Ground-state phase diagram of the hard-core lattice gas on the fcc lattice

The infinite fcc lattice consists of the integer points (x, y, z) with x + y + z even, with metric R² = x² + y² + z². Each site has an occupation n = 0 or 1, and H = Σ V nᵢnⱼ − Σ μ nᵢ, counting each pair once, with couplings labelled by symmetry class. No two particles may form a pair of class 1.

class | R² | example | pairs per site
1 | 2 | (0,0,0) to (1,1,0) | 6
2 | 4 | (0,0,0) to (2,0,0) | 3
3 | 6 | (0,0,0) to (2,1,1) | 12

Bound the ground-state energy per site, E₀, for all real V₂, V₃ and μ.

With spatial averages θ = ⟨n⟩ and P = ⟨nᵢnⱼ⟩, the energy per site is E = −μθ + 3V₂P₂ + 12V₃P₃. An inequality that holds in every state of a small cluster can be averaged over all the cluster's symmetry images. That makes it a linear constraint on these moments in any configuration, periodic or not. Below, a, b, c, … are the values on a cluster's sites, in order, and brackets give the classes of their pairs.

On the right triangle a (0,0,0), b (2,0,0), c (0,1,1) [ac excluded; ab in class 2; bc in 3], the integer N = a−b+c has ⟨N⟩ = θ and ⟨N²⟩ = 3θ − 2P₂ − 2P₃, so N(N−1) ≥ 0 gives L₁ = θ − P₂ − P₃ ≥ 0.
On the tetrahedron a (0,−1,−1), b (2,0,0), c (1,1,0), d (1,0,1) [bc, bd, cd excluded; ab, ac, ad in 3], N = b+c+d−a has ⟨N⟩ = 2θ and ⟨N²⟩ = 4θ − 6P₃, so N(N−1) ≥ 0 gives L₂ = θ − 3P₃ ≥ 0.
On a (1,0,−1), b (1,−1,0), c (0,0,0), d (2,0,0), e (1,1,0), f (1,0,1), g (0,1,1) [ab, ac, ad, ae, bc, bd, bf, ce, cf, cg, de, df, ef, eg, fg excluded; af, be, cd in 2; ag, bg, dg in 3], N = a+b+c+d+e+f+g has ⟨N⟩ = 7θ and ⟨N²⟩ = 7θ + 6P₂ + 6P₃, so (N−1)(N−2) ≥ 0 gives L₃ = 1 − 7θ + 3P₂ + 3P₃ ≥ 0.
On a (1,0,−1), b (1,−1,0), c (0,0,0), d (2,0,0), e (1,1,0), f (0,−1,1), g (1,0,1), k (0,1,1) [ab, ac, ad, ae, bc, bd, bf, bg, ce, cf, cg, ck, de, dg, eg, ek, fg, gk excluded; ag, be, cd, fk in 2; af, ak, bk, df, dk, ef in 3], N = a+b+c+d+e+f+g+k has ⟨N⟩ = 8θ and ⟨N²⟩ = 8θ + 8P₂ + 12P₃, so (N−1)(N−2) ≥ 0 gives L₄ = 1 − 8θ + 4P₂ + 6P₃ ≥ 0.

These, with the obvious P₂ ≥ 0 and P₃ ≥ 0, enclose a polytope with 5 vertices. As E is linear, its least value at a vertex bounds E₀ from below.

vertex | k with Lₖ = 0 | θ | P₂ | P₃ | E
I | 1, 2 | 0 | 0 | 0 | 0
II | 1, 3, 4 | 1/4 | 1/4 | 0 | (3V₂ − μ)/4
III | 1, 2, 3 | 1/4 | 1/6 | 1/12 | (2V₂ + 4V₃ − μ)/4
IV | 2, 3, 4 | 1/6 | 0 | 1/18 | (4V₃ − μ)/6
V | 4 | 1/8 | 0 | 0 | −μ/8

Periodic structures realize these:
I: the empty lattice.
II: particles only at (0,0,0), with periods (2,0,0), (0,2,0), (0,0,2) (4-site cell, L1₂ order).
III: particles only where 2x + z ≡ 0 mod 4 (4-site cell, D0₂₂ order).
IV: particles only where 3x + 5y − z ≡ 0 mod 12 (6-site cell, space group C2/m).
V: particles only at (0,0,0), with periods (2,2,0), (2,0,2), (0,2,2) (8-site cell, space group Fm-3m).

As all 5 are realized, the bound is always exact. A realized vertex is a ground state wherever no adjacent vertex (in brackets) is lower:
I: 3V₂ ≥ μ (II), 2V₂ + 4V₃ ≥ μ (III), 4V₃ ≥ μ (IV), μ ≤ 0 (V).
II: μ ≥ 3V₂ (I), 4V₃ ≥ V₂ (III), 8V₃ + μ ≥ 9V₂ (IV), μ ≥ 6V₂ (V).
III: μ ≥ 2V₂ + 4V₃ (I), V₂ ≥ 4V₃ (II), μ ≥ 6V₂ + 4V₃ (IV).
IV: μ ≥ 4V₃ (I), 9V₂ ≥ 8V₃ + μ (II), 6V₂ + 4V₃ ≥ μ (III), μ ≥ 16V₃ (V).
V: μ ≥ 0 (I), 6V₂ ≥ μ (II), 16V₃ ≥ μ (IV).

The last table starts from the box in which each moment has its own range, and admits the Lₖ by cluster size. It counts the region's vertices and those that a structure realizes. The searches whose results were kept took 0.03 s, with candidate clusters and inequalities already listed.

inequalities | vertices | realized | relative volume
none | 8 | 1 | 1480
up to 3 sites | 4 | 1 | 247
up to 4 sites | 5 | 1 | 137
up to 7 sites | 5 | 4 | 1.06
up to 8 sites | 5 | 5 | 1.00